Pairing of 23 active electrons in levels of a periodic 4×6 tight-binding lattice: quasi-spin bounds

The model keeps seven levels at ε = 0, 1, 2, 3, 4, 5, 6 (in model units), with room for 1, 2, 2, 6, 2, 6, 2 time-reversed pairs. Of the 23 electrons, one in level 3 stays unpaired (seniority 1), and its fixed energy 2 is left out. With p_j pairs in level j, and S₊ = Σ S_j₊ creating a pair in any state,
H = 2 p₂ + 4 p₃ + 6 p₄ + 8 p₅ + 10 p₆ + 12 p₇ − G S₊S₋, G = 0.15.
Bound the lowest energy E in this sector.

Bounds are rounded outwards (lower ones down, upper ones up), and the terms that go into them to the safe side. Gaps come from the printed numbers, unless stated otherwise.

Blocking leaves Ω = 1, 2, 1, 6, 2, 6, 2 places for 11 pairs. The levels are quasi-spins 1/2, 1, 1/2, 3, 1, 3, 1, with S_j₊S_j₋ = p_j(Ω_j − p_j + 1). The Fermi sea p = (1, 2, 1, 6, 1, 0, 0) gives E ≤ 52 − 0.15·(1·1 + 2·1 + 1·1 + 6·1 + 1·2) = 50.2. The total quasi-spin is ≤ 10, so its Casimir gives S₊S₋ ≤ 11·10 = 110 and E ≥ 52 − 0.15·110 = 35.5. The state φ that attains 110 fills each level to 11/20, and has energy (11/20)·144 − 16.5 ≤ 62.700.

Pair vibrations (RPA). Close the lowest four levels, with ten pairs and energy 44. Let b = S_j₋/√Ω_j above and S_j₊/√Ω_j below. Then b†b is at most the number of excitations and [b, b†] ≤ 1, so Bogoliubov's sum of squares for true bosons, if stable, still bounds H from below. Give the bosons the coupling 0.09, and bound the other 0.06 of G by the Casimir. The modes solve
1/z + 2/(z − 2) + 1/(z − 4) + 6/(z − 6) + 2/(8 − z) + 6/(10 − z) + 2/(12 − z) = 1/0.09.
At z = 7.3839 the left side is at most 0.13543 + 0.37148 + 0.29552 + 4.33558 + 3.24623 + 2.29350 + 0.43327 < 1/0.09, so this chemical potential is stable, and the roots below that are ≤ 0.0807, 2.1747, 4.0888 and 7.0547. Their shifts from the closed levels give the zero-point energy, and the extra pair counts at the chemical potential, so E ≥ 44 + 7.3839 − (0.0807 − 0) − (2.1747 − 2) − (4.0888 − 4) − (7.0547 − 6) − 0.06·110 ≥ 43.385.

Cauchy–Schwarz. Here the hole ordering S₊S₋ = S₋S₊ + 2 does better. With weights w = 0.0164, 0.0421, 0.0292, 0.2631, 0.1519, 0.3454, 0.1519 of sum 1, S₋S₊ ≤ Σ S_j₋S_j₊/w_j, so H ≥ Σ f_j(p_j) − 0.3 with convex f_j:
f₁ = −(0.15/0.0164)(p + 1)(1 − p), increments 9.146
f₂ = 2 p − (0.15/0.0421)(p + 1)(2 − p), increments 2.000, 9.126
f₃ = 4 p − (0.15/0.0292)(p + 1)(1 − p), increments 9.137
f₄ = 6 p − (0.15/0.2631)(p + 1)(6 − p), increments 3.719, 4.860, 6.000, 7.140, 8.281, 9.421
f₅ = 8 p − (0.15/0.1519)(p + 1)(2 − p), increments 8.000, 9.975
f₆ = 10 p − (0.15/0.3454)(p + 1)(6 − p), increments 8.263, 9.131, 10.000, 10.869, 11.737, 12.606
f₇ = 12 p − (0.15/0.1519)(p + 1)(2 − p), increments 12.000, 13.975
The 11 smallest increments end at 9.137 (next: 9.146) and give p = (0, 2, 1, 5, 1, 2, 0), so E ≥ −9.1464 + 4 + 4 + 26.5792 + 6.025 + 14.7886 − 1.975 − 0.3 ≥ 43.971.

Barta. No off-diagonal element of H is positive, so E is at least the least local energy Hψ/ψ of any ψ > 0. With the amplitude Π x_j^p_j on each placement of the 11 pairs, Hψ/ψ = Σ 2ε_j p_j − G[11 + (Σ p_j/x_j)(Σ (Ω_j − p_j) x_j)]. For x = 1, 0.81, 0.63, 0.55, 0.31, 0.15, 0.13, the five lowest of the 596 fillings p and the highest are
(0, 0, 1, 0, 2, 6, 2): 104 − 0.15·(11 + 63.4236·5.92) ≥ 46.029
(1, 0, 0, 0, 2, 6, 2): 100 − 0.15·(11 + 62.8363·5.55) ≥ 46.038
(0, 1, 0, 0, 2, 6, 2): 102 − 0.15·(11 + 63.0708·5.74) ≥ 46.046
(1, 2, 1, 6, 1, 0, 0): 52 − 0.15·(11 + 19.1914·1.47) ≥ 46.118
(1, 2, 0, 0, 0, 6, 2): 88 − 0.15·(11 + 58.8538·4.55) ≥ 46.182
(0, 0, 0, 6, 2, 1, 2): 86 − 0.15·(11 + 39.412·4) ≥ 60.702
So E ≥ 46.029.

Two-level pieces. Write H as a sum of six pieces, each with one step of the spectrum and a share of G, so that E is at least the sum of their minima. With q pairs above level k, a piece is tridiagonal in q, for two quasi-spins that Perron–Frobenius makes maximal.
k | piece | quasi-spins | q | lowest ≥
1 | 2 q − 0.00015 S₊S₋ | 1/2, 19/2 | 10 to 11 | 19.9848
2 | 2 q − 0.00015 S₊S₋ | 3/2, 17/2 | 8 to 11 | 15.9875
3 | 2 q − 0.00015 S₊S₋ | 2, 8 | 7 to 11 | 13.9888
4 | 2 q − 0.07485 S₊S₋ | 5, 5 | 1 to 10 | −0.6988
5 | 2 q − 0.07455 S₊S₋ | 6, 4 | 0 to 8 | −2.7964
6 | 2 q − 0.00015 S₊S₋ | 9, 1 | 0 to 2 | −0.0133
Piece 1 has diagonal (19.98485, 21.98515) and off-diagonal −0.00015·(√99). Shifted by −19.9848, its pivots are 5.00×10⁻⁵, 2.0 > 0.
Piece 2 has diagonal (15.98755, 17.98725, 19.98755, 21.98845) and off-diagonal −0.00015·(√243, √320, √231). Shifted by −15.9875, its pivots are 5.00×10⁻⁵, 1.89, 4.00, 6.0 > 0.
Piece 6 has diagonal (−0.0132, 1.9862, 3.9862) and off-diagonal −0.00015·(√176, √180). Shifted by 0.0133, its pivots are 0.000100, 1.96, 4.0 > 0.
Summing all six, E ≥ 46.452.

The projected BCS state (S₁₊ + 0.77 S₂₊ + 0.55 S₃₊ + 0.33 S₄₊ + 0.13 S₅₊ + 0.052 S₆₊ + 0.031 S₇₊)¹¹|blocked⟩/11! has a squared norm of about 2.43×10⁻⁸, the t¹¹ coefficient of (1 + t) (1 + 0.5929 t)² (1 + 0.3025 t) (1 + 0.1089 t)⁶ (1 + 0.0169 t)² (1 + 0.002704 t)⁶ (1 + 0.000961 t)². It has ⟨p⟩ ≈ 0.987, 1.96, 0.957, 5.32, 0.998, 0.694, 0.0864 and, from unrounded values, Σ 2ε_j⟨p_j⟩ ≤ 55.63278 and ⟨S₊S₋⟩ ≥ 47.75196, so E ≤ 55.63278 − 0.15·47.75196 ≤ 48.4700. Barta's least and greatest local energies Hψ/ψ for a converged ψ > 0 (596 components, 40 ms) give 48.4129 ≤ E ≤ 48.4130, with ⟨p⟩ ≈ 0.987, 1.96, 0.958, 5.34, 1.00, 0.672, 0.0861. That upper bound is a gain of 1.787 on the sea, of which this projected state misses 3.2%.

The column G = 0.15 gives the gap from each lower bound above to 48.4130, as a share of that gain. The other two use their own gains, and retuned, unrounded bounds.
method | G = 0.0375 | G = 0.15 | G = 0.6 | time
Casimir | 7233% | 723% | 63% | <1 ms
bosons | 34% | 281% | 41% | 0.3 s
Cauchy–Schwarz | 1525% | 249% | 63% | 0.1 s
Barta | 570% | 133% | 5.4% | 0.1 s
two-level pieces | 715% | 110% | 8.4% | 0.3 s